How much charge puts ClNa²⁷⁺'s 2pπ level at −78.125?

An electron in ℝ³ has H = −½Δ − λ(17/r_A + 11/r_B) in atomic units, with A and B fixed 0.08 apart. 2pπ is the lowest level with axial angular momentum 1. We enclose the coupling λ at which its energy is −78.125.

Bounds are rounded outwards (lower ones down, upper ones up), and the denominator ⟨P·WP⟩ is rounded down. Gaps come from the printed bounds.

Put ξ = (r_A+r_B)/0.08, η = (r_B−r_A)/0.08 and ψ = (x+iy)e^(−0.5ξ)P(ξ,η), with AB along z. Times 2r_Ar_B, the equation becomes LP = λWP, with W = 2.24ξ + 0.48η ≥ 1.76 and
LP = −(ξ²−1)(P_ξξ − P_ξ) − 4ξ(P_ξ − 0.5P) − (1−η²)(P_ηη − 0.25P) + 4ηP_η.
L is symmetric for the weight [(ξ²−1)(1−η²)]e^(−ξ), under which ξ and η are independent, with ⟨ξ⟩ = 7/2, ⟨ξ²⟩ = 15, ⟨ξ³⟩ = 155/2, ⟨ξ⁴⟩ = 473, ⟨η²⟩ = 1/5, ⟨η⁴⟩ = 3/35, ⟨η⁶⟩ = 1/21 and ⟨η⁸⟩ = 1/33.

λ is the lowest eigenvalue of this problem, and Temple's bound needs a floor ρ under the second. The values of 1/λ are the eigenvalues of the attraction relative to −½Δ + 78.125. For one charge Z they are (2/25)Z times 1/2 (once), 1/3, 1/4, …, from hydrogen's levels at m = 1. By Weyl's inequality, the sum's second is at most A's second plus B's first. So 1/λ₂ ≤ (34/25)(1/3) + (22/25)(1/2), and ρ = 75/67 will do. Adding the two top ones already gives λ ≥ 25/28.

L acts as
L(1) = 0.25 + 2ξ − 0.25η²,
L(η) = 4.25η + 2ξη − 0.25η³,
L(ξ) = −1 − 3.75ξ + 3ξ² − 0.25ξη²,
L(η²) = −2 + 10.25η² + 2ξη² − 0.25η⁴,
so P = 80 + ξ + 9η + 2η² has LP = 15 + 156.25ξ + 38.25η + 3ξ² + 18ξη + 0.5η² + 3.75ξη² − 2.25η³ − 0.5η⁴ and WP = 179.2ξ + 38.4η + 2.24ξ² + 20.64ξη + 4.32η² + 4.48ξη² + 0.96η³.
Then ⟨P·LP⟩/⟨P·WP⟩ ≈ 51830.32/56529.70, the mean, is between 0.91686 and 0.91687, so λ ≤ 0.91687. The residual f = LP − 0.92WP is
15 − 8.614ξ + 2.922η + 0.9392ξ² − 0.9888ξη − 3.4744η² − 0.3716ξη² − 3.1332η³ − 0.5η⁴.
Averaged over η, f² is about 204.68 − 248.33ξ + 102.48ξ² − 16.320ξ³ + 0.88210ξ⁴, and its exact coefficients give ⟨f²⟩ ≤ 25.2. The variance is at most ⟨f²/W⟩/⟨P·WP⟩, and W ≥ 1.76 puts that under 25.2/(1.76×56529.70) ≤ 0.000254. Temple's bound, mean − variance/(ρ − mean), is λ ≥ 0.91686 − 0.000254/(75/67 − 0.91687) ≥ 0.9156.

Goerisch's device recovers what W ≥ 1.76 wastes: for any polynomial w, ⟨f²/W⟩ ≤ 2⟨fw⟩ − ⟨Ww²⟩ + ⟨(f−Ww)²⟩/1.76. From 14.4 at w = 0, the best w of degrees (0,1) in ξ and η gives 12.1 (λ ≥ 0.91580), (1,2) gives 6.47 (λ ≥ 0.91629), (1,4) gives 6.43 (λ ≥ 0.91629), (2,6) gives 3.86 (λ ≥ 0.91652) and (4,8) gives 2.76 (λ ≥ 0.91661).

At w = 0, dropping any term but the 80 from 80 + ξ + 9η + 2η² leaves [0.903, 0.919] without 9η, [0.9131, 0.9171] without ξ and [0.9143, 0.9170] without 2η².

Lehmann's method maximizes Temple's bound over all P of given degrees in ξ and η, still with ρ = 75/67. The small w has the same degrees as P, and the large w, which the gap refers to, one more in ξ and two more in η. Each row raises whichever degree turns out to help more.
degrees | λ ≥ (small w) | λ ≥ (large w) | λ ≤ | gap/λ | time
(0,0) | 0.9010 | 0.9124 | 0.9184 | 0.65% | 1 ms
(0,1) | 0.9134 | 0.9155 | 0.9172 | 0.19% | 2 ms
(1,1) | 0.91506 | 0.91624 | 0.91692 | 0.074% | 4 ms
(1,2) | 0.91637 | 0.91659 | 0.91687 | 0.031% | 7 ms
(2,2) | 0.916692 | 0.916756 | 0.916841 | 0.0093% | 20 ms
(3,2) | 0.916782 | 0.916805 | 0.916837 | 0.0035% | 20 ms
(4,2) | 0.916811 | 0.916822 | 0.916836 | 0.0015% | 40 ms
(5,2) | 0.9168216 | 0.9168288 | 0.9168353 | 0.00071% | 60 ms

By scaling, charges 17 and 11 at the distance 0.08λ have the energy (−78.125)/λ². By the virial theorem, distance times energy falls as they part, so ClNa²⁷⁺ at 0.08 has 2pπ below (−78.125)/0.916836 ≤ −85.21.